When does the finite-range well (1 − r)²(1 + 2r) first bind in the s wave? Pointwise and averaged bounds

Take H = −∇² − g v(r) (ħ = 1, mass ½) in the continuum in three dimensions, with v(r) = (1 − r)²(1 + 2r) for r < 1 and v = 0 beyond. Bound states with ℓ = 0 appear at g = g₁, g₂, …. Write the radial function at zero energy as f, and bound g₁ by iterating from f₀ = 1 − r²/3. Compare the start 1 − r⁴/5, and the case of ℓ = 1.

Bounds are rounded outwards (lower ones down, upper ones up), and Temple's parameter ρ is rounded down. Errors and gaps come from the printed numbers.

Let h = Gf be the bounded solution of −h″ − 2h′/r = v f on r ≤ 1 with h′(1) = −h(1), which joins on to the radial function 1/r outside. G has a positive kernel and eigenvalues 1/gⱼ, so g₁ lies between the extremes of f/Gf for any positive f (Collatz–Wielandt). Put fₙ₊₁ = Gfₙ.

v f₀ = 1 − 10r²/3 + 2r³ + r⁴ − 2r⁵/3
f₁ = 29/210 − r²/6 + r⁴/6 − r⁵/15 − r⁶/42 + r⁷/84
f₀/f₁ has its minimum 1/(29/210) = 210/29 ≈ 7.2414 at r = 0, and has its maximum (2/3)/(5/84) = 56/5 = 11.2 at r = 1.
v f₁ = 29/210 − 61r²/105 + 29r³/105 + 2r⁴/3 − 2r⁵/5 − 11r⁶/21 + 229r⁷/420 − 13r⁸/210 − r⁹/12 + r¹⁰/42
f₂ = 3397/207900 − 29r²/1260 + 61r⁴/2100 − 29r⁵/3150 − r⁶/63 + r⁷/140 + 11r⁸/1512 − 229r⁹/37800 + 13r¹⁰/23100 + r¹¹/1584 − r¹²/6552
f₁/f₂ has its minimum (29/210)/(3397/207900) = 28710/3397 ≈ 8.4516 at r = 0, and has its maximum (5/84)/(10337/1544400) = 643500/72359 ≈ 8.8932 at r = 1. Then f₃ is found in the same way, but not written out.

G is symmetric, so aᵢ₊ⱼ = ∫₀¹ r² v fᵢ fⱼ dr depends only on i + j, and each aₖ/aₖ₊₁ is a Rayleigh quotient above g₁.
a₀ = 1/3 − 11/15 + 1/3 + 19/63 − 1/6 − 1/27 + 1/45 = 101/1890 ≈ 0.05343915
a₁ = 34367/5675670 ≈ 0.006055144, a₀/a₁ = 303303/34367 ≈ 8.825414
a₂ ≈ 0.0006940785, a₁/a₂ ≈ 8.724005
a₃ ≈ 0.00007967381, a₂/a₃ ≈ 8.711501
a₄ ≈ 9.147573×10⁻⁶, a₃/a₄ ≈ 8.709830

Temple's inequality needs a number ρ ≤ g₂. Here Tr G = ∫₀¹ r v dr = 3/20 = 0.15, so g₁ ≤ a₁/a₂ ≤ 8.725 gives g₂ ≥ 1/(3/20 − 1/8.725) ≥ 28.2. With ρ = 28.2, g₁ ≥ (ρaₖ₊₁ − aₖ)/(ρaₖ₊₂ − aₖ₊₁) if the numerator is positive, and k = 0 gives about 0.117316/0.0135179. The row for fₙ gives the extremes of fₙ₋₁/fₙ, and then Temple's lower and Rayleigh's upper bound from the unrounded moments up to a₂ₙ, each pair with its relative gap.

iterate | least ratio | greatest | gap/g₁ | Temple | Rayleigh | gap/g₁
f₁ | 7.24 | 11.20 | 45% | 8.678 | 8.725 | 0.54%
f₂ | 8.45 | 8.90 | 5.2% | 8.70908 | 8.70983 | 0.0086%
f₃ | 8.669 | 8.732 | 0.72% | 8.7095550 | 8.7095693 | 0.00016%

A validated node count gives 8.70956411 < g₁ < 8.70956412, and g₂ ≈ 62.67. Measured from the middle of that interval, the last step divided the least ratio's error by 6.4 and Rayleigh's by 51. Knowing g₂ ≥ 62.6 would raise Temple's bound at f₂ to 8.7095598, and cut its error from 0.0056% to 0.000050%.

Starting instead from f₀ = 1 − r⁴/5:
v f₀ = 1 − 3r² + 2r³ − r⁴/5 + 3r⁶/5 − 2r⁷/5
f₁ = 53/360 − r²/6 + 3r⁴/20 − r⁵/15 + r⁶/210 − r⁸/120 + r⁹/225
f₀/f₁ has its minimum 1/(53/360) = 360/53 ≈ 6.7925 at r = 0, and has its maximum (4/5)/(34/525) = 210/17 ≈ 12.353 at r = 1.
v f₁ = 53/360 − 73r²/120 + 53r³/180 + 13r⁴/20 − 2r⁵/5 − 187r⁶/420 + r⁷/2 − 131r⁸/840 + 22r⁹/1575 + r¹⁰/40 − 3r¹¹/100 + 2r¹²/225
f₂ = 11527/655200 − 53r²/2160 + 73r⁴/2400 − 53r⁵/5400 − 13r⁶/840 + r⁷/140 + 187r⁸/30240 − r⁹/180 + 131r¹⁰/92400 − r¹¹/9450 − r¹²/6240 + 3r¹³/18200 − r¹⁴/23625
f₁/f₂ has its minimum (53/360)/(11527/655200) = 96460/11527 ≈ 8.3682 at r = 0, and has its maximum (34/525)/(97663/13513500) = 875160/97663 ≈ 8.9610 at r = 1.
a₀ = 1/3 − 3/5 + 1/3 − 2/35 + 2/15 − 2/25 + 1/275 − 3/325 + 1/175 = 1576/25025 ≈ 0.06297702
a₁ ≈ 0.007056205, a₀/a₁ ≈ 8.925056
a₂ ≈ 0.0008077297, a₁/a₂ ≈ 8.735849
So a₁/a₂ gives g₁ ≤ 8.736, an error of 0.30% instead of 0.18%, and f₁/f₂ lies between 8.36 and 8.97, a gap of 7.0% instead of 5.2%.

For ℓ = 1, the radial function is r f, −h″ − 4h′/r = v f with h′(1) = −3h(1), and aᵢ₊ⱼ = ∫₀¹ r⁴ v fᵢ fⱼ dr. From f₀ = 1 − 3r²/5:
v f₀ = 1 − 18r²/5 + 2r³ + 9r⁴/5 − 6r⁵/5
f₁ = 3/70 − r²/10 + 9r⁴/70 − r⁵/20 − r⁶/30 + 3r⁷/175
f₀/f₁ has its minimum 1/(3/70) = 70/3 ≈ 23.333 at r = 0, and has its maximum (2/5)/(11/2100) = 840/11 ≈ 76.364 at r = 1.
v f₁ = 3/70 − 8r²/35 + 3r³/35 + 3r⁴/7 − r⁵/4 − 44r⁶/105 + 297r⁷/700 − 62r⁹/525 + 6r¹⁰/175
f₂ = 31/23100 − 3r²/700 + 2r⁴/245 − 3r⁵/1400 − r⁶/126 + r⁷/280 + r⁸/210 − 11r⁹/2800 + 31r¹¹/40425 − r¹²/5250
f₁/f₂ has its minimum (3/70)/(31/23100) = 990/31 ≈ 31.935 at r = 0, and has its maximum (11/2100)/(107/882000) = 4620/107 ≈ 43.178 at r = 1.
a₀ = 1/5 − 3/5 + 1/4 + 11/25 − 6/25 − 27/275 + 3/50 = 13/1100 ≈ 0.01181818
a₁ = 33897/119119000 ≈ 0.0002845642, a₀/a₁ = 1407770/33897 ≈ 41.53081
a₂ ≈ 7.3210002×10⁻⁶, a₁/a₂ ≈ 38.86958
a₃ ≈ 1.9167316×10⁻⁷, a₂/a₃ ≈ 38.19523
a₄ ≈ 5.0440461×10⁻⁹, a₃/a₄ ≈ 37.99988
Tr G² = 1/1260 ≈ 0.00079365 and g₁ ≤ a₁/a₂ ≤ 38.87 allow ρ = 87.1. Temple's quotient at f₂ is about (9.37373×10⁻⁶)/(2.47663×10⁻⁷), so the moments give 37.848 ≤ g₁ ≤ 38.000, while f₁/f₂ lies between 31.9 and 43.2. These gaps are 0.40% and 30% of the node count's g₁ ≈ 37.91.